Searching for the best lower bound from a fixed number of operators: 8 electrons in 6 orbitals of N-methylacetamide with its N–C3 bond stretched to 2.85 Å

N-methylacetamide (C₃H₇NO, SMILES CNC(C)=O, with its heavy atoms numbered from the left), with its N–C3 bond stretched from 1.35 to 2.85 Å. Its heavy atoms lie in the xy plane. Bond lengths in Å: C3–O 1.21. We keep 8 electrons in 6 localized RHF/6-31G orbitals, and freeze the other 32. Filled in the mean field: 1 = σ(N–C3), 2 = πz(C3–O), 3 = π(C3–O), 4 = pz(N). Empty: 5 = σ*(N–C3–O), 6 = πz*(C3–O).

Let a_p and b_p remove an up and a down electron from orbital p, and E_pq = a_p†a_q + b_p†b_q. Then H = Σ h_pq E_pq + ½ Σ (pq|rs) (E_pq E_rs − δ_qr E_ps) is defined by these rounded integrals, with h_pq = h_qp and (pq|rs) = (qp|rs) = (rs|pq). Any others are set to zero. That can drop small repulsion integrals, apart from their mean field, which we add to h. With that and the rounding, this H is only a model of the active space. Energies are in millihartree.
h11 = −3011, h22 = −3044, h33 = −3119, h44 = −2558, h55 = −2630, h66 = −2484, h15 = −99, h24 = −5, h26 = 260, h35 = 129, h46 = 4
(11|11) = 554, (11|22) = 207, (11|33) = 213, (11|44) = 526, (11|55) = 384, (11|66) = 244, (22|22) = 605, (22|33) = 575, (22|44) = 152, (22|55) = 381, (22|66) = 513, (33|33) = 665, (33|44) = 160, (33|55) = 397, (33|66) = 472, (44|44) = 640, (44|55) = 320, (44|66) = 171, (55|55) = 460, (55|66) = 425, (66|66) = 559
(13|13) = 11, (14|14) = 84, (15|15) = 107, (23|23) = 27, (25|25) = 10, (26|26) = 153, (35|35) = 100, (36|36) = 15, (45|45) = 13, (56|56) = 20
(11|13) = 22, (11|15) = 127, (11|26) = 32, (11|35) = 62, (11|46) = −12, (22|15) = −73, (22|26) = −112, (22|35) = −97, (22|46) = 11, (33|13) = 6, (33|15) = −70, (33|26) = −129, (33|35) = −141, (33|46) = 10, (44|13) = 25, (44|15) = 133, (44|26) = 17, (44|35) = 52, (44|46) = −21, (55|13) = −12, (55|15) = −20, (55|26) = 29, (55|35) = 29, (66|13) = −23, (66|15) = −91, (66|26) = 21, (66|35) = −14, (66|46) = 12
(13|15) = 28, (13|26) = −22, (13|35) = −18, (14|45) = 24, (15|26) = −14, (15|35) = 6, (15|46) = −9, (16|56) = −9, (23|25) = −7, (23|36) = −12, (23|56) = 14, (25|36) = 11, (25|56) = 6, (26|35) = 97

E₀ is the lowest energy of this finite-basis H for 8 electrons with total spin 0. ⟨H⟩ is linear in the moments γ_pq = ⟨E_pq⟩ and Γ(pq|rs) = ⟨E_pq E_rs⟩ − δ_qr γ_ps, the spin-free one- and two-electron reduced density matrices (RDMs). As H is real, we can take the state to be real, with γ_pq = γ_qp and Γ(pq|rs) = Γ(rs|pq) = Γ(qp|sr). Minimizing ⟨H⟩ over all values of the moments that meet a chosen set of necessary conditions is a semidefinite program, and gives a lower bound (the variational 2-RDM method, or bootstrap).

Our operators are the excitations E_pq, the triplet excitations M_pq = √6 b_p†a_q, the singlet pairs S_pq = b_q a_p + b_p a_q, the triplet pairs T_pq = √6 a_q a_p, the hole pairs S† and T†, and c_p = √2 a_p and c†. The square roots only clear fractions. Averaging a state over all directions of its spin leaves γ and Γ unchanged, so we always do so, for trial states too. Then γ and Γ determine the averages of our operators' products. Normal ordering gives
⟨M_pq†M_rs⟩ = 3δ_pr γ_qs − Γ(qp|rs) − 2Γ(qs|rp)
⟨S_pq†S_rs⟩ = Γ(pr|qs) + Γ(ps|qr)
⟨T_pq†T_rs⟩ = Γ(pr|qs) − Γ(ps|qr)
For holes, add 2δ_pq w_rs + 2δ_rs w_pq − δ_ps w_rq − δ_rq w_ps to each Γ(pq|rs), where w = δ − γ.

The N-representability conditions that we impose are:
- Sum rules, two for the number of electrons and one for the total spin: Σ γ_pp = 8, Σ_r Γ(pq|rr) = 7γ_pq and Σ_r Γ(pr|rq) = −2γ_pq.
- Box bounds: 0 ≤ γ_pp ≤ 2, 0 ≤ Γ(pp|qq) ≤ 4, and any other γ is within ±1 and Γ within ±2.
- ⟨A†A⟩ ≥ 0 for each single operator A above.
- The square O†O has ⟨O†O⟩ ≥ 0 for every real combination O of the operators in a chosen basis, so that their moment matrix ⟨A†B⟩ is positive semidefinite. It has a block for each type of operator, and the constant 1 counts as type E. Complete blocks give the P (S, T), Q (S†, T†) and G (E, M) conditions.

This H is small enough to diagonalize, so we do that first. To make a trial state, we take the main kets of the exact lowest state, and optimize and round their amplitudes. This trial state, which we don't normalize, gives an upper bound. In its kets, pq creates the singlet pair a_p†b_q† + a_q†b_p†, and pp creates a_p†b_p†.
ψ = 200|11 22 33 44⟩ − 30|11 33 44 66⟩ − 17|11 22 44 55⟩ − 17|22 33 44 55⟩ − 13|11 26 35 44⟩ + 7|11 22 35 44⟩ + 6|11 26 33 44⟩ + 6|11 35 44 66⟩ + 5|11 26 44 55⟩ + 5|13 22 44 55⟩ + 3|11 23 44 56⟩ − 3|15 22 33 44⟩ + 3|33 44 55 66⟩ − 2|13 26 44 55⟩ + 2|15 26 33 44⟩ + |15 22 33 46⟩
Its energy is U ≈ −13980.918, and its correlation energy, counted from its first ket, is 69. The orbitals hold 1.98, 1.93, 1.96, 2.00, 0.06 and 0.07 electrons. By the gap we mean U minus the lower bound, and by a gain or loss a rise or fall of the lower bound. We also solve with complete blocks beforehand, and use that bound and E₀ to judge our progress and decide when to stop.

We start with the operators that come nearest to annihilating ψ, those whose ⟨A†A⟩ in ψ is under 0.7 times its average over all states with this number and spin:
Block E: all but the constant, E11, E22, E33, E44, E51, E52, E53, E54, E61, E62, E63 and E64
Block M: all but M51, M52, M53, M54, M61, M62, M63 and M64
Block S: S15, S16, S25, S26, S35, S36, S45, S46, S55, S56, S66
Block S†: all but S55†, S56† and S66†
Block T: all but T12, T13, T14, T23, T24 and T34
Block T†: all but T56†
Block c: c5, c6
Block c†: all but c5† and c6†
The bound is then −15264.

We may add 10 operators, and want the smallest gap. We first choose them greedily. At each step we look for single operators or small groups that would rule out the current minimizer, and shortlist them, mainly by cheap estimates that use ψ. We try each candidate by solving again, and keep the one that raises the bound most per operator. Those that we show or work through are picked afterwards: the winner, and a sample that favours large gains and violations. Choices are made before rounding, and ties or very near ties are broken arbitrarily. Gains, losses and computed bounds follow from the rounded gaps, so a very small gain or loss shows as zero. Moments, matrix entries, weights and other diagnostics are each rounded from unrounded values, so they can disagree in the last digits, or show as zero when small. Numbers are computed in floating point unless they are called proved. Proved bounds are rounded outwards, and the windows between them come from the printed numbers, as do percentages. By the minimizer we mean the optimal moments, taken near their analytic centre if they aren't unique.

The dual solution is a certificate: it writes ⟨H⟩ as the bound plus nonnegative terms, such as weighted squares. A term's slack is its value in ψ, so the slacks add up to the gap and show where the bound, or ψ, falls short. In a tight certificate, an operator's square can therefore have a large weight only if the operator nearly annihilates ψ. A certificate's split into squares isn't unique, so squares that we quote in different places can come from different splits. In tables, O combines the new operators, and perhaps some already in the basis, so that its square has a negative average at the minimizer.

Step 1. The gap is 1283. We try 30 candidates, and show 7.
The off-diagonal moments that lower the minimizer's energy most, relative to ψ, are Γ(15|44) = −2 (−0.06 in ψ; coefficient 266 in ⟨H⟩, counting every term with this moment), Γ(26|35) = −2 (−0.27 in ψ; coefficient 194 in ⟨H⟩), γ35 = −1 (0.04 in ψ; coefficient 258 in ⟨H⟩) and Γ(26|26) = −2 (−0.28 in ψ; coefficient 153 in ⟨H⟩).
add | O | ⟨O†O⟩ | in ψ | gain
E62 | E15 − E26 − E62 | −6.0 | 1.4 | 622
M51 | M15 + M35 − M51 | −18 | 4.7 | 232
M52 | M25 + M36 − M52 | −18 | 4.9 | 180
M53 | M15 + M26 − M53 | −18 | 5.5 | 273
S11 | S55 + 0.6 S11 | −3.4 | 1.1 | 170
S23 | S56 + 0.8 S23 | −5.1 | 1.0 | 87
S55† | S11† + S13† + S55† | −12 | 3.0 | 463
We keep E62, which moves an electron from πz(C3–O) to πz*(C3–O). The new certificate has E62 in the square of E35 + 0.79 E26 + 0.67 E62 + 0.22 E55 + …, with weight 145, and its cross terms with E62 supply all of the coefficient 153 of Γ(26|26) in ⟨H⟩.

Step 2. The gap is 661. We try 29 candidates, and show 7.
Terms with most slack, taking at most one from each block: 107(2 + Γ(15|15)) has 197; 100(2 + Γ(35|35)) has 184.
Off the diagonal, the energy is lowered most by Γ(15|44) = −2 (−0.06 in ψ; coefficient 266 in ⟨H⟩), γ35 = −0.95 (0.04 in ψ; coefficient 258 in ⟨H⟩), Γ(11|35) = −1.90 (0.07 in ψ; coefficient 124 in ⟨H⟩) and Γ(11|15) = −0.99 (−0.03 in ψ; coefficient 254 in ⟨H⟩).
The minimizer has Γ(15|35) = −2 (−0.05 in ψ; coefficient 12 in ⟨H⟩) and Γ(15|15) = −2 (−0.16 in ψ; coefficient 107 in ⟨H⟩). For A = M51, B = M15 and C = M35,
⟨A†A⟩ = 3γ11 − 2Γ(11|55) − Γ(15|51) = 4.68
⟨A†B⟩ = −3Γ(15|15) = 6, ⟨B†B⟩ = 3γ55 − 2Γ(11|55) − Γ(15|51) = 0.02
⟨A†C⟩ = −3Γ(15|35) = 6, ⟨B†C⟩ = −2Γ(13|55) − Γ(15|53) = 0.04, ⟨C†C⟩ = 3γ55 − 2Γ(33|55) − Γ(35|53) = 0.19
So O = A − 0.9B − 0.9C has ⟨O†O⟩ = −17, against 4.8 in ψ.
Adding M51 would constrain Γ(15|15), Γ(15|46), Γ(15|35) and Γ(15|44), whose box-bound terms have slack 197 + 36 + 23 + 4 = 260. It gains 225.
Other candidates:
add | O | ⟨O†O⟩ | in ψ | gain
E51 | E51 + 0.9 E15 − 0.9 E46 | −5.5 | 1.6 | 254
E53 | E15 + E53 + 0.8 E35 | −5.1 | 1.7 | 230
M53 | M53 − 0.9 M15 − 0.9 M35 | −17 | 4.8 | 239
M62 | M35 − 0.6 M62 | −3.8 | 2.0 | 49
S55† | S55† + 0.9 S11† + 0.9 S13† | −12 | 3.1 | 450
T56† | T16† + 0.8 T36† − 0.8 T56† | −5.1 | 3.8 | 14
We keep S55†, which puts a singlet pair into σ*(N–C3–O).

Step 3. The gap is 210.9. We try 25 candidates, and show 8.
Slack in each block or other part of the certificate, leaving out any that rounds to zero: box bounds 112, E 63, M 4, S 1, S† 24, T† 7.
Terms with most slack: the square of E35 + 0.77 E26 + 0.66 E62 + 0.28 E55 + … with weight 149 has 61; 22(2 + Γ(25|36)) has 46.
Off the diagonal, the energy is lowered most by Γ(22|35) = 0.75 (0.11 in ψ; coefficient −194 in ⟨H⟩), Γ(33|35) = 0.49 (0.05 in ψ; coefficient −282 in ⟨H⟩), Γ(26|35) = −0.88 (−0.27 in ψ; coefficient 194 in ⟨H⟩) and Γ(25|36) = −2 (0.09 in ψ; coefficient 22 in ⟨H⟩).
The minimizer has Γ(36|36) = −2 (0.00 in ψ; coefficient 15 in ⟨H⟩), γ33 = 1.69, γ66 = 0.20, Γ(33|66) = 0.14 and Γ(36|63) = −0.12. For O = M36 − 0.7 M63,
⟨O†O⟩ = [3γ66 − 2Γ(33|66) − Γ(36|63)] + 0.49[3γ33 − 2Γ(33|66) − Γ(36|63)] + 4.2Γ(36|36) = 0.44 + 2.41 − 8.40 = −5.55, against 2.8 in ψ.
Adding M63 would constrain Γ(25|36) and Γ(36|36), whose box-bound terms have slack 46 + 30 = 76. It gains 85.7.
Other candidates:
add | O | ⟨O†O⟩ | in ψ | gain
E11 | E35 + 0.5 E55 + 0.5 E62 − 0.3 E11 | −0.24 | 0.56 | 9.9
E33 | E35 + 0.5 E62 − 0.3 E33 | −0.21 | 0.56 | 12.0
E53 | E26 + 0.4 E53 | −0.29 | 0.19 | 47.7
E63 | E25 + 0.7 E63 | −2.0 | 1.1 | 67.4
M53 | M26 − 0.7 M53 | −4.6 | 2.8 | 51.1
S23 | S56 + 0.8 S23 | −3.4 | 1.0 | 52.2
S66† | S33† + 0.7 S66† | −3.7 | 1.9 | 37.4
We keep M63, which moves an electron from π(C3–O) to πz*(C3–O) and flips its spin. The new certificate has M63 in the square of M25 − 0.28 M63 + 0.23 M36 + 0.19 M65 + …, with weight 39, and its cross terms with M63 supply all of the coefficient 22 of Γ(25|36) in ⟨H⟩.

Steps 4 to 10, showing only what we keep:
step | gap | add | O | ⟨O†O⟩ | in ψ | gain
4 | 125.2 | E64 | E15 − 0.7 E64 | −1.9 | 0.94 | 34.3
5 | 90.9 | E53 | E26 + 0.3 E53 + 0.3 E62 | −0.17 | 0.13 | 31.3
6 | 59.6 | M62 | M26 + 0.8 M35 − 0.6 M62 | −2.0 | 1.2 | 15.0
7 | 44.6 | E22 | E35 + 0.9 E26 + 0.4 E53 + 0.4 E62 − 0.3 E22 | −0.40 | 0.39 | 7.7
8 | 36.9 | E44 | E22 − E44 + E66 − 0.8 E55 | −0.69 | 0.058 | 15.3
9 | 21.61 | E51 | E46 − 0.7 E15 − 0.2 E51 | −0.059 | 0.035 | 4.82
10 | 16.79 | S56† | S23† + 0.2 S56† | −0.049 | 0.026 | 3.47

With 10 operators added, the bound is −13994.24 and the gap is 13.32.

Later choices can make earlier ones redundant, so we next try swaps. We take out each of the added operators in turn, try up to 20 likely others in its place, and list the best of them. For up to seven rounds we make the best swap, unless it gains very little. After the first round, a table may show only the best swap and a random sample of the others.

Swap 1. The gap is 13.32.
Terms with most slack: the square of E26 + 0.6 E35 − 0.31 E22 + 0.26 E62 + … with weight 216 has 3.6; the square of M36 + 0.66 M25 − 0.45 M56 + 0.34 M23 + … with weight 17 has 1.8; the square of S11† + 0.42 S33† + 0.3 S22† + 0.29 S44† + … with weight 60 has 1.5.
Off the diagonal, the energy is lowered most by Γ(15|44) = −0.11 (−0.06 in ψ; coefficient 266 in ⟨H⟩), Γ(26|35) = −0.32 (−0.27 in ψ; coefficient 194 in ⟨H⟩) and Γ(11|15) = −0.059 (−0.031 in ψ; coefficient 254 in ⟨H⟩).
take out | gap without it | put in | gap then
E22 | 32.4 | S66† | 19.06
E44 | 29.05 | 1 | 14.43
E51 | 17.94 | T56† | 13.66
E53 | 51.4 | T56† | 40.7
E62 | 66.1 | T56† | 56.7
E64 | 14.89 | T56† | 11.09
M62 | 23.68 | S66† | 10.72
M63 | 41.9 | S66† | 9.86
S55† | 88.0 | M54 | 64.0
S56† | 16.79 | M52 | 13.41
Without M63, the minimizer has Γ(36|36) = −2 (0.00 in ψ; coefficient 15 in ⟨H⟩), γ33 = 1.94, γ66 = 0.10, Γ(33|33) = 1.91 and Γ(66|66) = 0.06. For O = S33† + 0.6 S66†,
⟨O†O⟩ = [4 − 4γ33 + 2Γ(33|33)] + 0.36[4 − 4γ66 + 2Γ(66|66)] + 2.4Γ(36|36) = 0.06 + 1.34 − 4.80 = −3.40, against 1.4 in ψ.
We swap M63 for S66†.

Swap 2. The gap is 9.86.
take out | gap without it | put in | gap then
E22 | 19.32 | E33 | 11.14
E53 | 50.0 | T56† | 36.9
E64 | 11.23 | T56† | 8.01
M62 | 10.73 | T56† | 8.13
S56† | 15.69 | E33 | 12.46
S66† | 41.9 | M63 | 13.32
Without E64, the minimizer has Γ(11|44) = 3.92 (3.97 in ψ) and Γ(16|45) = −0.24 (−0.01 in ψ; coefficient 0 in ⟨H⟩). For A = T14†, B = T23† and C = T56†,
⟨A†A⟩ = 6 − 3γ11 − 3γ44 + Γ(11|44) − Γ(14|41) = 0.00
⟨A†B⟩ = Γ(12|43) − Γ(13|42) = 0.000, ⟨B†B⟩ = 6 − 3γ22 − 3γ33 + Γ(22|33) − Γ(23|32) = 0.03
⟨A†C⟩ = Γ(15|46) − Γ(16|45) = 0.47, ⟨B†C⟩ = Γ(25|36) − Γ(26|35) = 0.44, ⟨C†C⟩ = 6 − 3γ55 − 3γ66 + Γ(55|66) − Γ(56|65) = 5.54
So O = A + 0.6B − 0.1C has ⟨O†O⟩ = −0.081, against 0.022 in ψ.
We swap E64 for T56†.

Swap 3. The gap is 8.01.
take out | gap without it | put in | gap then
E44 | 12.08 | E11 | 8.15
E51 | 10.38 | E33 | 8.45
E62 | 52.1 | E11 | 51.6
M62 | 8.21 | E33 | 5.94
T56† | 11.23 | E33 | 9.18
We swap M62 for E33.

Swap 4. The gap is 5.94.
Slack by part: E 3.1, M 0.5, S† 1.6, T† 0.7.
take out | gap without it | put in | gap then
E22 | 8.03 | E11 | 7.31
E44 | 10.49 | 1 | 4.81
E51 | 8.63 | 1 | 6.91
S55† | 74.9 | M54 | 50.7
S66† | 48.7 | E63 | 20.16
T56† | 9.61 | 1 | 7.80
We swap E44 for the constant.

Swap 5. The gap is 4.81.
take out | gap without it | put in | gap then
1 | 10.49 | E44 | 5.94
E22 | 9.82 | E44 | 7.59
E33 | 8.53 | S22 | 7.64
E51 | 6.94 | M51 | 6.06
E53 | 34.1 | M53 | 33.3
E62 | 51.6 | S22 | 51.2
S55† | 69.8 | S44 | 45.3
S56† | 29.69 | M62 | 11.80
S66† | 46.7 | S33 | 18.07
T56† | 7.98 | E64 | 5.89
These swaps would gain very little, if anything, so we stop.

A greedy search favours the blocks that it has already opened. So for each block that lacks more than 6 operators at the start, we also try filling it first, and using the others only once it stops gaining. In both stages we undo any last steps that gain little per operator. These are the operators picked, with the gap after each:
Block E first: E62 → 661; E51 → 407; E53 → 199.9; E63 → 132.5; E52 → 110.7; E54 → 91.5; E22 and E44 → 63.6; E11 → 53.7; the constant → 46.3.
Block M first: M62 → 960; M51 → 734; M52 → 538; M53 → 340; M63 → 239.5; M54 → 189.1; E62 → 104.7; E53 → 57.7; S55† → 42.7; E22 → 34.9.
Block S first: S22 → 1018; S33 → 853; S11 → 695; S23 → 610; S44 → 583; S13 → 559; E62 → 214.4; S55† → 126.4; E53 → 78.6; E64 → 44.0.
We also try a beam search, with a tighter shortlist. It extends each basis by only its most promising candidates, and keeps the best four such bases of each size, counting those with equal gaps as one. It picks these, with the gap after each: E62 → 661; S55† → 210.9; M63 → 125.2; E64 → 90.9; E53 → 59.6; S66† → 44.9; E22 → 31.2; S56† → 20.18; T56† → 13.51; E11 → 10.04.

We can also work downwards, by completing blocks and then repeatedly dropping the new operators that the certificate needs least, until few enough are left:
blocks completed | new operators | gap with them all | left after pruning | gap
all | 47 | 2.842 | 1, E22, E33, E51, E53, E62, S55†, S56†, S66†, T56† | 4.81
We also try completing block E, but even that doesn't beat the greedy choice, so we don't prune it.

The best choice that we kept is the constant, E22, E33, E51, E53, E62, S55†, S56†, S66† and T56†, with a gap of 4.81 against the greedy 13.32. It has 6 operators in common with the greedy choice.

Completing every block, which gives all of P, Q and G, would leave a gap of 2.842. Adding the T1 and T2 conditions as well, ⟨O†O + OO†⟩ ≥ 0 for every cubic O, would leave 0.736.

The sum-of-squares certificate for the conditions that we chose, rounded to rational numbers and verified in exact arithmetic, proves E₀ ≥ −13985.73. These are some of its main squares:
weight | operator | slack
218 | E15 − 0.3 E66 − 0.27 E22 + 0.76 + … | 0.38
206 | E26 + 0.64 E35 − 0.5 E33 + 1.67 + … | 1.28
173 | S11† + 0.42 S15† + 0.16 S13† + 0.12 S44† + … | 0.07
94 | S33† − 0.42 S35† − 0.15 S15† + 0.1 S55† + … | 0.59
77 | S22† − 0.46 S26† + 0.15 S66† − 0.04 S15† + … | 0.28
48 | E35 − 0.78 E22 − 0.6 E66 + 1.93 + … | 0.24
The sum E22 + E66 counts the electrons in πz(C3–O) and πz*(C3–O) together, and that number fluctuates much less than its parts: its variance is 0.0001 in ψ, against 0.11 for E66 alone.
Since E35 puts an electron into the nearly full π(C3–O), it nearly annihilates ψ, and its square averages to only 0.065 there.
Since S11† puts an electron into the nearly full σ(N–C3), it nearly annihilates ψ, and its square averages to only 0.028 there.

With the trial state, we have proved −13985.73 ≤ E₀ ≤ −13980.91, a window of 4.82, or 7.0% of ψ's correlation energy. Our earlier diagonalization gave E₀ ≈ −13981.59, so the lower bound is off by 4.14 and the upper by 0.68.